How low can the lattice energy of rigid-ion CsVCl₆ be, over all crystal structures?

Ions are modelled as classical hard spheres with central point charges: Cs⁺ of radius 1.7 Å, V⁵⁺ of radius 0.45 Å and Cl⁻ of radius 1.8 Å. Two ions that don't overlap have the energy Z_i Z_j/r, with r in Å, so the unit is e²/(4πε₀ Å), about 14.4 eV. The radii only define a model, which needn't reproduce a real compound. Bound E₀, the infimum of the Ewald energy per formula unit over all periodic arrangements with the composition CsVCl₆, at any density and with any cell.

Bounds are rounded outwards (lower ones down, upper ones up). Gaps come from the printed bounds.

Onsager spreads each charge over its ion's surface. By Newton's theorem no pair energy changes, and the total with the self-energies Z²/(2R) is a nonnegative field energy. So E₀ ≥ −(1/1.7 + 25/0.45 + 6/1.8)/2 ≈ −(0.5882 + 55.5556 + 3.3333)/2 ≥ −29.8. Shells of like sign may overlap, since that only lowers their repulsion. So the cations' shells can grow by δ if the anions' shrink by δ. The best δ solves 1/(1.7 + δ)² + 25/(0.45 + δ)² = 6/(1.8 − δ)², and δ = 1.06 gives E₀ ≥ −(1/2.76 + 25/1.51 + 6/0.74)/2 ≈ −(0.3623 + 16.5563 + 8.1081)/2 ≥ −12.52.

The contact distances are Cs–Cs 3.4, Cs–V 2.15, Cs–Cl 3.5, V–V 0.9, V–Cl 2.25, Cl–Cl 3.6, and the radius ratios are 0.94 and 0.25. Each structure type (or its antitype) below has its free parameters tuned within a range and is shrunk until ions touch. Only the nearest shells are listed.
type | Cl around Cs | Cl around V | touching, to 0.5% | volume (Å³) | E, at most
NaSbF₆ | 6 at 3.52, 24 at 6.57 | 6 at 2.55, 24 at 7.01 | Cs–Cl, Cl–Cl | 445 | −8.24
The first is Fm-3m with a = 12.12, Cs at (1/2, 1/2, 1/2), V at (0, 0, 0), Cl at (0.21, 0, 0).
The NaSbF₆ type lies 4.28 above the better smearing bound. No shells overlap in it, so all of that is field energy.

More generally, replace each pair energy by a smooth h_ij(r) that is no larger beyond contact. If the matrix of Fourier transforms ĥ_ij(k) is positive semidefinite, the sum of h over all pairs and self-pairs is a sum of squares over k, so E₀ ≥ −[h_CsCs(0) + h_VV(0) + 6h_ClCl(0)]/2. A semidefinite program takes h_ij as a Gaussian-smoothed pair energy plus a polynomial in r² times a Gaussian, and interval arithmetic verifies it. Its dual is the relaxed optimum, a set of neighbour shells (uncertified, and counted only above 0.02 neighbours) that no crystal need have. Gaps are relative to the best lattice energy found.
method | Cl touching Cs | Cl touching V | h_CsCs(0), h_VV(0), h_ClCl(0) | lower bound | gap | seconds (per Gaussian width)
ionic radii | – | – | 0.588, 55.556, 0.556 | −29.8 | 262% | –
shifted radii | – | – | 0.362, 16.556, 1.351 | −12.52 | 52% | –
degree 3 | 0 | 7.06 | 0.337, 11.030, 1.332 | −9.68 | 17% | 0.9
degree 7 | 1.32 | 6.64 | 0.290, 11.218, 1.249 | −9.51 | 15% | 2.0
degree 15 | 1.33 | 6.6 | 0.288, 11.202, 1.246 | −9.49 | 15% | 4.6
degree 23 | 1.34 | 6.6 | 0.288, 11.202, 1.246 | −9.49 | 15% | 8.5
So −9.49 ≤ E₀ ≤ −8.24.

nearest shells | relaxed optimum | NaSbF₆ type
Cs around Cs | 5.3 at 9.14 | 12 at 8.57, 6 at 12.12
V around Cs | 0.43 at 6.34, 1.56 at 7.85 | 6 at 6.06, 8 at 10.50
Cl around Cs | 1.34 at 3.50, 4.55 at 6.63 | 6 at 3.52, 24 at 6.57
V around V | 2.06 at 5.15, 12.7 at 6.55 | 12 at 8.57, 6 at 12.12
Cl around V | 6.6 at 2.25, 31.8 at 5.41 | 6 at 2.55, 24 at 7.01
Cl around Cl | 10.8 at 3.60, 20.7 at 5.84 | 4 at 3.60, 4 at 4.97
Without the hard cores between like charges, the bound falls to −11.31, and the optimum has Cl–Cl pairs at 1.93.